Choosing N-representability conditions beyond P, Q and G: 9 electrons in 7 orbitals of FeClH₃⁻

FeClH₃⁻, tetrahedral at the metal. Bond lengths in Å: Fe–H3, Fe–H4, Fe–H5 1.60. We keep 9 electrons in 7 localized ROHF/def2-SVP orbitals of the doublet, and freeze the other 38. Filled in the mean field: 1 = d(Fe), 2 = σ(Fe–H3), 3 = σ(Fe–H4), 4 = σ(Fe–H5). Half filled: 5 = d′(Fe). Empty: 6 = d′′(Fe), 7 = σ*(Fe–H4).

H = Σ h_pq E_pq + ½ Σ (pq|rs)(E_pq E_rs − δ_qr E_ps), where E_pq = a_p†a_q + b_p†b_q, and a and b annihilate up and down electrons. Our bounds are for this finite model, defined by these rounded integrals, with h_pq = h_qp, (pq|rs) = (qp|rs) = (rs|pq) and all others zero. Repulsion integrals under 12 were replaced by their mean field. All energies are in millihartree.
h11 = −4574, h22 = −2942, h33 = −2936, h44 = −2942, h55 = −4415, h66 = −4067, h77 = −4013, h12 = 4, h13 = −8, h14 = 4, h17 = 14, h23 = 26, h24 = 28, h25 = −118, h26 = −552, h27 = 309, h34 = 26, h35 = −132, h37 = −624, h45 = −118, h46 = 552, h47 = 309, h57 = −10
(11|11) = 935, (11|22) = 393, (11|33) = 390, (11|44) = 393, (11|55) = 849, (11|66) = 779, (11|77) = 759, (22|22) = 549, (22|33) = 242, (22|44) = 242, (22|55) = 382, (22|66) = 393, (22|77) = 366, (33|33) = 549, (33|44) = 242, (33|55) = 382, (33|66) = 353, (33|77) = 408, (44|44) = 549, (44|55) = 382, (44|66) = 393, (44|77) = 366, (55|55) = 895, (55|66) = 744, (55|77) = 744, (66|66) = 729, (66|77) = 669, (77|77) = 729
(15|15) = 32, (16|16) = 20, (17|17) = 30, (26|26) = 59, (27|27) = 22, (37|37) = 78, (46|46) = 59, (47|47) = 22, (56|56) = 27, (57|57) = 27, (67|67) = 30
(11|23) = −17, (11|24) = −19, (11|25) = 38, (11|26) = 142, (11|27) = −77, (11|34) = −17, (11|35) = 46, (11|37) = 158, (11|45) = 38, (11|46) = −142, (11|47) = −77, (11|57) = 12, (22|26) = −36, (22|27) = 20, (22|37) = 49, (22|46) = −44, (22|47) = −22, (22|67) = −23, (33|26) = 41, (33|27) = −27, (33|37) = −42, (33|46) = −41, (33|47) = −27, (44|26) = 44, (44|27) = −22, (44|37) = 49, (44|46) = 36, (44|47) = 20, (44|67) = 23, (55|17) = −14, (55|23) = −17, (55|24) = −17, (55|25) = 41, (55|26) = 134, (55|27) = −77, (55|34) = −17, (55|35) = 41, (55|37) = 155, (55|45) = 41, (55|46) = −134, (55|47) = −77, (66|23) = −15, (66|24) = −19, (66|25) = 33, (66|26) = 120, (66|27) = −62, (66|34) = −15, (66|35) = 35, (66|37) = 132, (66|45) = 33, (66|46) = −120, (66|47) = −62, (77|23) = −17, (77|24) = −13, (77|25) = 35, (77|26) = 112, (77|27) = −72, (77|34) = −17, (77|35) = 32, (77|37) = 136, (77|45) = 35, (77|46) = −112, (77|47) = −72
(25|26) = 13, (26|27) = −31, (26|37) = 31, (26|46) = −29, (26|47) = −14, (27|37) = −20, (27|46) = 14, (35|37) = 15, (37|46) = −31, (37|47) = −20, (45|46) = −13, (46|47) = 31

How cheaply can we bound the energy E of the lowest doublet to within 0.7? The variational 2-RDM (two-electron reduced density matrix) lower bound, or bootstrap, is a semidefinite program. Its unknowns are the one- and two-body moments (expectation values), and it minimizes ⟨H⟩ under conditions that the true state meets. The moments that it finds, the minimizer, need not be those of any state. They can be taken real, and averaged over spin rotations. For an open shell, averaging over rotations makes the program smaller but the bound weaker. We start with the sum rules ⟨N⟩ = 9, ⟨E_pq N⟩ = 9⟨E_pq⟩ and ⟨S²⟩ = ¾, and with ⟨O†O⟩ ≥ 0 for every O that removes two electrons (the P condition), adds two (Q) or moves one (G). At each step we try further conditions, going on to larger ones, up to a limit, if none gains much. We shortlist them by their results, and from that list keep the cheapest that meets the target, or else the cheapest that gains at least two thirds as much as the best.

For orbital 1, say, n1 = E11, m1 = 2 − n1, S1 is its spin, and z1, s1 and d1 project on zero, single and double occupation. A configuration lists the number of electrons in each orbital. The upper bound comes from a trial state, here the lowest doublet eigenvector, at −17101.70. Its main configurations, with their weights rounded down, are 2222100 91.0%, 2211111 0.77%, 2112111 0.77%, 2202102 0.76%, 0222102 0.73%, 0222120 0.59%. Numbers are computed in floating point unless they are called proved. Proved bounds are rounded outwards. Unproved energies and gains can be off by 1 in their last digit, as we round them so that they add up. Working uses the printed numbers, an expectation value given without working uses the unrounded moments, and a 0 may be a small number rounded.

Step 1. P, Q and G give −17109.96, which leaves a gap of 8.26. We show a few of the moments, rounded, in units of 10⁻⁴. We mostly pick ones that differ a lot from the trial state's, or that a test below depends on.
moment | meaning | trial state | minimizer
d6 | d′′(Fe) doubly occupied | 230 | 399
d7 | σ*(Fe–H4) doubly occupied | 236 | 410
z3 | σ(Fe–H4) empty | 93 | 138
S3·S5 | spin correlation of σ(Fe–H4) and d′(Fe) | −16 | −287
S5·S6 | spin correlation of d′(Fe) and d′′(Fe) | 25 | 291
S5·S7 | spin correlation of d′(Fe) and σ*(Fe–H4) | 21 | 242
E73² | a pair from σ(Fe–H4) to σ*(Fe–H4) | −1613 | −2003
Against the trial state, the minimizer changes the terms of H that move no electrons by +16.2. Among the others, it saves most on moving a pair from σ(Fe–H4) to σ*(Fe–H4) (−3.0), then a pair from d(Fe) to σ*(Fe–H4) (−2.8), then an electron from σ(Fe–H4) to σ*(Fe–H4) (−2.5).

To find the numbered tests, we scan thousands of simple inequalities at the minimizer, and pick a few that it breaks, favouring short ones with a large estimated gain.

(1) W = S3·S7 − 3 S5·S7 vanishes unless σ*(Fe–H4) has an unpaired electron. If only orbital 3 has one too, W ≥ −¾, and if only 5 has, W ≥ −¾. If both have, W is −½ in the quartet and ½ ± ½√13 in the doublets. So, rounding down, W ≥ −(11/8) s7.
⟨(11/8) s7 + S3·S7 − 3 S5·S7⟩ = (11/8)(396) + (−162) − 3(242) = −343.5, which is impossible. The trial state gives 278. Mixing in 343.5/621.5 ≈ 55% of the trial state would repair it, so alone it can close at most that much of the gap.

(2) The spin of d′(Fe) can couple to d′′(Fe) only while that holds one electron, and S5·S6 is −¾ in a singlet and ¼ in a triplet. So S5·S6 ≤ ¼ s6.
⟨¼ s6 − S5·S6⟩ = ¼(461) − 291 ≈ −176, which is impossible. The trial state gives 72. So alone it can close at most 176/248 ≈ 71% of the gap.

(3) The spin of σ(Fe–H4) can't pair fully with d′(Fe) and σ*(Fe–H4) at once. They have spin j ≤ 1, and its product with a spin ½ is at least −(j + 1)/2. So S3·(S5 + S7) ≥ −s3.
⟨s3 + S3·S5 + S3·S7⟩ = 347 + (−287) + (−162) = −102, which is impossible. The trial state gives 91.

Erdahl's T1 condition is ⟨O†O + OO†⟩ ≥ 0 for any sum O of products of three annihilators. The three-body terms cancel. T2 is like T1, but for products of a creator followed by two annihilators. T2′ extends T2 by letting each of its two squares add its own single annihilators, on any of the same orbitals, to O. Braces limit O to some orbitals. Three sets in braces give the orbitals for each of O's three factors. Doublet or quartet limits O to that spin. We can ask that a few orbitals have a positive reduced density matrix, with only the electron numbers and spins that the other orbitals can complete. Its higher moments are new unknowns, shared with any other condition on those orbitals.
A condition's cost is its number of Lagrange multipliers: one for an equation or inequality, and r(r + 1)/2 for each spin block with r rows, which makes 3724 for P, Q and G. Its least eigenvalue is that of its matrix at the current minimizer, in the moments' units, with a row for each distinct product of operators. Its gain is the rise in the bound when we add it and solve again. A density matrix has a row for each allowed state. Higher moments are chosen to make the least eigenvalue as large as possible, even where kept conditions share them.
To search for good orbitals for a type of condition, we estimate the gains of many choices, solve with up to three of the most promising, and list the best. Other candidates may just take the orbitals of a numbered test. In all we solve with 17 conditions, and list 11.
condition | cost | least eigenvalue | gain
(1) alone | 1 | – | 0.17
(2) alone | 1 | – | 0.51
density matrix of {5,6} | 15 | −88 | 0.51
T2′ on {5,6} | 81 | −180 | 0.24
density matrix of {5,6,7} | 104 | −23 | 1.08
density matrix of {3,5,7} | 104 | −19 | 1.00
(3) for every choice of orbitals | 105 | – | 0.08
(1) for every choice of orbitals | 210 | – | 0.46
T1 on {1,3,5,7} | 220 | −101 | 0.41
quartet T2 on {2,3,6,7}†{2,4,5,7}{3,4,5,7} | 820 | −110 | 0.32
T1 on {3,5}{5,6,7}{2,3,4,6,7} | 925 | −192 | 1.24
We keep the density matrix of {5,6,7}, and the gap falls to 7.18.

Step 2.
moment | meaning | trial state | minimizer
m1 | holes in d(Fe) | 305 | 784
z3 | σ(Fe–H4) empty | 93 | 135
S1·S6 | spin correlation of d(Fe) and d′′(Fe) | 0 | 117
S3·S5 | spin correlation of σ(Fe–H4) and d′(Fe) | −16 | −266
E73² | a pair from σ(Fe–H4) to σ*(Fe–H4) | −1613 | −1975

(4) While σ(Fe–H4) holds one electron, the other orbitals have spin 0 or 1, to make ½ in all. Then S3·S = ½(S² + S3² − (S − S3)²) is ¾ or −¼. So S3·S ≥ −¼ s3.
⟨S3·S⟩ = ⟨¾ s3 + S1·S3 + S2·S3 + S3·S4 + S3·S5 + S3·S6 + S3·S7⟩ = ¾(342) + (−59) + (−21) + (−21) + (−266) + (−22) + (−160) = −292.5
⟨¼ s3 + S3·S⟩ = ¼(342) + (−292.5) = −207, which is impossible. The trial state gives 55. So alone it can close at most 207/262 ≈ 79% of the gap.

(5) The spin of d′′(Fe) can couple to d(Fe) only while that holds one electron. So S1·S6 ≤ ¼ s1.
⟨¼ s1 − S1·S6⟩ = ¼(193) − 117 ≈ −69, which is impossible. The trial state gives 0.2.

We solve with 34 conditions, and list 12. From a long list like this one we also drop some at random, but never the best of all.
condition | cost | least eigenvalue | gain
(4) alone | 1 | – | 0.14
(5) alone | 1 | – | 0.10
(4) for every choice of orbitals | 7 | – | 0.48
doublet T2 on {1,6}†{5,6}{1,3,5} | 253 | −93 | 0.14
T1 on {1}{3,6,7}{3,4,5,6,7} | 276 | −106 | 0.31
density matrix of {3,4,6,7} | 847 | −3.2 | 0.95
T1 on {1,3,4,6,7} | 875 | −94 | 0.45
T1 on {3,5}{5,6,7}{2,3,4,6,7} | 925 | −76 | 0.27
quartet T2 on {2,4,6,7}†{2,4,5,6,7}{3,4,5,6,7} | 1830 | −104 | 0.57
T1 on {1,7}{1,3,5,6,7}{2,3,4,5,6,7} | 2356 | −126 | 0.95
T1 on {1,2,3,4,6,7} | 2695 | −121 | 1.04
T1 on {1,6,7}{1,2,3,5,6,7}{2,3,4,5,6,7} | 4501 | −131 | 1.42
We keep the density matrix of {3,4,6,7}, and the gap falls to 6.23.

Step 3.
moment | meaning | trial state | minimizer
m1 | holes in d(Fe) | 305 | 743
z1 | d(Fe) empty | 152 | 280
S1·S5 | spin correlation of d(Fe) and d′(Fe) | 0 | 120
S3·S5 | spin correlation of σ(Fe–H4) and d′(Fe) | −16 | −227
E62 | an electron from σ(Fe–H3) to d′′(Fe) | 530 | 598

(6) The spin of d′(Fe) can couple to d(Fe) only while that holds one electron. So S1·S5 ≤ ¼ s1.
⟨¼ s1 − S1·S5⟩ = ¼(183) − 120 ≈ −74, which is impossible. The trial state gives 0.2.

We solve with 14 conditions, and list 9.
condition | cost | least eigenvalue | gain
(6) alone | 1 | – | 0.13
(6) for every choice of orbitals | 42 | – | 0.23
T1 on {1,2,3,6,7} | 875 | −61 | 0.18
T1 on {1,7}{1,4,5,7}{1,2,3,4,5,6} | 1675 | −89 | 0.41
density matrices of {1,2,5,7} and {1,5,6,7} | 1694 | −3.4 | 1.02
T1 on {1,6,7}{1,2,3,5,6,7}{2,3,4,5,6,7} | 4501 | −107 | 0.88
doublet T2 on {1,2,3,6,7}†{1,5,7}{1,3,5,6,7} | 5565 | −129 | 0.46
all of T1 | 6958 | −131 | 1.40
T2 on {1,2,3,4,6,7}†{3,5,6,7}{1,3,5,6,7} | 12270 | −136 | 0.64
We keep the density matrices of {1,2,5,7} and {1,5,6,7}, and the gap falls to 5.21.

Step 4.
moment | meaning | trial state | minimizer
m1 | holes in d(Fe) | 305 | 582
S3·S5 | spin correlation of σ(Fe–H4) and d′(Fe) | −16 | −163
S4·S5 | spin correlation of σ(Fe–H5) and d′(Fe) | −18 | −135
E62 | an electron from σ(Fe–H3) to d′′(Fe) | 530 | 596
E73 | an electron from σ(Fe–H4) to σ*(Fe–H4) | 481 | 543
Against the trial state, the minimizer changes the terms of H that move no electrons by +14.6. Among the others, it saves most on moving an electron from σ(Fe–H3) to d′′(Fe) (−2.7), then an electron from σ(Fe–H4) to σ*(Fe–H4) (−2.1), then a pair from σ(Fe–H4) to σ*(Fe–H4) (−1.7).

We solve with 11 conditions, and list 6.
condition | cost | least eigenvalue | gain
density matrices of {1,3,5}, {3,4,5}, {3,5,7} and {4,5,7} | 416 | −3.6 | 0.35
T1 on {1,2,3,4,6,7} | 2695 | −72 | 0.45
T2′ on {2,4,5,6} | 2928 | −37 | 0.14
T1 on {1,3,6,7}{1,3,5,6,7}{2,3,4,5,6,7} | 4381 | −78 | 0.70
all of T1 | 6958 | −94 | 1.09
T2′ on {1,2,3,4,6,7}†{2,5,6,7}{2,3,4,5,6,7} | 24891 | −115 | 2.40
We keep T2′ on {1,2,3,4,6,7}†{2,5,6,7}{2,3,4,5,6,7}, and the gap falls to 2.81.

Step 5.
moment | meaning | trial state | minimizer
m1 | holes in d(Fe) | 305 | 579
S1·S4 | spin correlation of d(Fe) and σ(Fe–H5) | 0 | −73
S3·S5 | spin correlation of σ(Fe–H4) and d′(Fe) | −16 | −117
S4·S5 | spin correlation of σ(Fe–H5) and d′(Fe) | −18 | −106
E62 | an electron from σ(Fe–H3) to d′′(Fe) | 530 | 555

(7) Let T = S3 + S4, the spin of σ(Fe–H4) and σ(Fe–H5), and R = S − T. They must couple to spin ½, so T·S = ½(S² + T² − R²) is 0 if T² = 0, and otherwise has these ranges: T² = ¾, −¼ to ¾; T² = 2, −½ to 1. So T² + 3 T·S ≥ 0.
⟨T²⟩ = ⟨¾ s3 + ¾ s4 + 2 S3·S4⟩ = ¾(317) + ¾(318) + 2(−14) ≈ 448
⟨T·R⟩ = ⟨S1·S3 + S2·S3 + S3·S5 + S3·S6 + S3·S7 + S1·S4 + S2·S4 + S4·S5 + S4·S6 + S4·S7⟩ = −84 + (−19) + (−117) + (−4) + (−160) + (−73) + (−24) + (−106) + (−130) + (−39) = −756
With T·S = T² + T·R, ⟨T² + 3 T·S⟩ = ⟨4 T² + 3 T·R⟩ = 4(448) + 3(−756) = −476, which is impossible. The trial state gives 298. So alone it can close at most 476/774 ≈ 61% of the gap.

(8) While σ(Fe–H5) holds one electron, the other orbitals have spin 0 or 1, to make ½ in all. Then S4·S = ½(S² + S4² − (S − S4)²) is ¾ or −¼. So S4·S ≥ −¼ s4.
⟨S4·S⟩ = ⟨¾ s4 + S1·S4 + S2·S4 + S3·S4 + S4·S5 + S4·S6 + S4·S7⟩ = ¾(318) + (−73) + (−24) + (−14) + (−106) + (−130) + (−39) = −147.5
⟨¼ s4 + S4·S⟩ = ¼(318) + (−147.5) = −68, which is impossible. The trial state gives 56. So alone it can close at most 68/124 ≈ 55% of the gap.

We solve with 8 conditions, and list 7.
condition | cost | least eigenvalue | gain
(8) alone | 1 | – | 0.06
(7) alone | 1 | – | 0.21
(8) for every choice of orbitals | 7 | – | 0.25
(7) for every choice of orbitals | 21 | – | 0.30
density matrix of {1,2,4,6} | 847 | −0.47 | 0.48
all of T1 | 6958 | −64 | 0.60
quartet T2 on {1,2,3,4,6,7}†{1,3,4,5,6,7}{2,3,4,5,6,7} | 8001 | −58 | 0.48
We keep the density matrix of {1,2,4,6}, and the gap falls to 2.33.

We stop here, as the program now has too many unknowns.

These five additions cost 28383, and fall short of the target. Leaving out each addition in turn would lose 0.00, 0.08, 0.98, 2.30 and 0.48. For comparison, P, Q and G would leave 5.32 with all of T1 at a cost of 6958, or 0.91 with all of T2′ at a cost of 74781.

For the member of the multiplet with Sz = S, which S₊ annihilates, instead of the average over rotations, P, Q and G alone would cost 10675 and leave an energy gap of 4.39.

For the conditions that we kept, the Lagrange multipliers write H as a constant plus terms with nonnegative expectation values (a sum-of-squares certificate, too long to print). Rounding them and the trial state, checking in exact arithmetic and rounding the result outwards proves −17104.04 ≤ E ≤ −17101.70.
Evaluating the certificate in the trial state shows where the remaining gap is, rounded so as to add up: 0.17 in P, 0.32 in Q, 0.17 in G, 0.01 in the density matrix of {5,6,7}, 0.05 in the density matrix of {3,4,6,7}, 0.33 in the density matrices of {1,2,5,7} and {1,5,6,7}, 1.24 in T2′ on {1,2,3,4,6,7}†{2,5,6,7}{2,3,4,5,6,7} and 0.04 in the density matrix of {1,2,4,6}.